Where are the electrons of Rb¹⁴⁺?

Rb¹⁴⁺ (vanadium-like rubidium) has 23 electrons and a fixed nucleus, with H = Σᵢ(−½∇ᵢ² − 37/rᵢ) + W (continuum, nonrelativistic, atomic units), where W sums 1/rᵢⱼ over 253 pairs. Let n count the electrons within R of the nucleus. Bound ⟨n⟩ in an exact ground state, of energy E, for R = 0.058, 0.24 and 0.75 bohr.

Bounds are rounded outwards (lower ones down, upper ones up). The gap and percentages come from the printed numbers.

The Hartree–Fock determinant [Ar] 3d⁵ ⁶S gives E ≤ −2848.8. So for any number t, a lower bound L on H + tn gives, in the ground state, t⟨n⟩ ≥ L − E ≥ L + 2848.8. Smearing the 23 electrons to Gaussians of width s lowers their repulsion, and their difference from a screening charge (charges q shaped like exp(−r²/a²)) has a positive Coulomb energy. Dropping that square gives Onsager's inequality W ≥ Σᵢu(rᵢ) − D, with u(r) = maxₛ[Σq erf(r/√(a² + s²))/r − 1/(√(2π)s)] and D = ΣΣqq′/√(π(a² + a′²)). That leaves independent electrons, whose lowest levels we add up. At t = 0, (q, a) = (1.9, 0.043), (6.9, 0.13), (14.1, 0.41) gives D ≤ 809.65 (the unrounded sum of self-energies near 33.5, 146, 193 and cross terms near 108, 73.3, 255). At a few radii, with one term for each Gaussian and the smeared electron's self-energy last, adding the terms as rounded:

r | best s | u(r) | screened charge 37 − ru
0.02 | 0.029 | 39 + 58 + 39 − 14 = 122 | 34.6
0.05 | 0.036 | 30.1 + 55.2 + 38.5 − 11.1 = 112.7 | 31.4
0.1 | 0.053 | 18.3 + 47.4 + 37.7 − 7.5 = 95.9 | 27.4
0.2 | 0.087 | 9.5 + 32.1 + 35.3 − 4.6 = 72.3 | 22.5
0.5 | 0.19 | 3.80 + 13.77 + 24.88 − 2.10 = 40.35 | 16.8
1 | 0.43 | 1.90 + 6.89 + 13.86 − 0.93 = 21.72 | 15.3

Lower bounds on the filled levels of −½∇² − 37/r + u are 1s² −568.99, 2s² −90.69, 2p⁶ −84.67, 3s² −25.65, 3p⁶ −23.39, 3d⁵ −19.30, so E ≥ −2115.52 − 809.65 ≥ −2925.2. That gap, 76.4 or 2.7% of the upper bound's size, gets divided by t, so t can't be small, while a large t distorts the atom.

The term tn is a barrier of radius R for t > 0, which bounds the count from below, and a well for t < 0, which bounds it from above. The screening is refitted each time. The table has the best t tried from a round series, and, if that gives information, a smaller and a larger one.

R | t | L | count
0.058 | 150 | −2635.5 | ≥ 1.4
0.058 | 300 | −2378.2 | ≥ 1.5
0.058 | 700 | −1913.4 | ≥ 1.3
0.058 | −150 | −3250.6 | ≤ 2.7
0.058 | −300 | −3622.5 | ≤ 2.6
0.058 | −700 | −4986.4 | ≤ 3.1
0.24 | 30 | −2632.6 | ≥ 7.2
0.24 | 70 | −2288.6 | ≥ 8.0
0.24 | 150 | −1929.1 | ≥ 6.1
0.24 | −20 | −3136.4 | ≤ 14.4
0.24 | −50 | −3499.9 | ≤ 13.1
0.24 | −100 | −4273.4 | ≤ 14.3
0.75 | 10 | −2709.9 | ≥ 13.8
0.75 | 20 | −2527.3 | ≥ 16.0
0.75 | 50 | −2182.3 | ≥ 13.3
0.75 | −500 | −14400.2 | ≤ 23.2 (no information)

For the barrier of height 300 and radius 0.058, (q, a) = (1.8, 0.05), (7.3, 0.15), (13.7, 0.43) gives D ≤ 747.57 and, per electron, the lower bounds 1s² −361.97, 2p⁶ −78.34, 2s² −77.23, 3s² −23.48, 3p⁶ −22.33, 3d⁵ −20.24, so H + tn ≥ −1630.58 − 747.57 ≥ −2378.2. Hence ⟨n⟩ ≥ (−2378.2 + 2848.8)/300 ≥ 1.5.

For the well of depth 300 and radius 0.058, (q, a) = (2.3, 0.041), (6.4, 0.11), (14.1, 0.39) gives D ≤ 889.49 and, per electron, the lower bounds 1s² −805.46, 2p⁶ −103.09, 2s² −98.10, 3s² −26.94, 3p⁶ −26.68, 3d⁵ −18.66, so H + tn ≥ −2732.92 − 889.49 ≥ −3622.5. Hence ⟨n⟩ ≤ (−3622.5 + 2848.8)/(−300) ≤ 2.6.

Taking the best rows, and that the count lies between 0 and 23:

R | subshells with ⟨r⟩ < R | determinant's count | certified count | enclosed charge 37 − ⟨n⟩
0.058 | 1s | 2.0 | 1.5 to 2.6 | 34.4 to 35.5
0.24 | 1s 2s 2p | 10.0 | 8.0 to 13.1 | 23.9 to 29.0
0.75 | 1s 2s 2p 3s 3p 3d | 22.0 | 16.0 to 23.0 | 14.0 to 21.0

The intervals span 55%, 51% and 32% of the determinant's counts. On average at most 7.0 electrons lie beyond 0.75 bohr.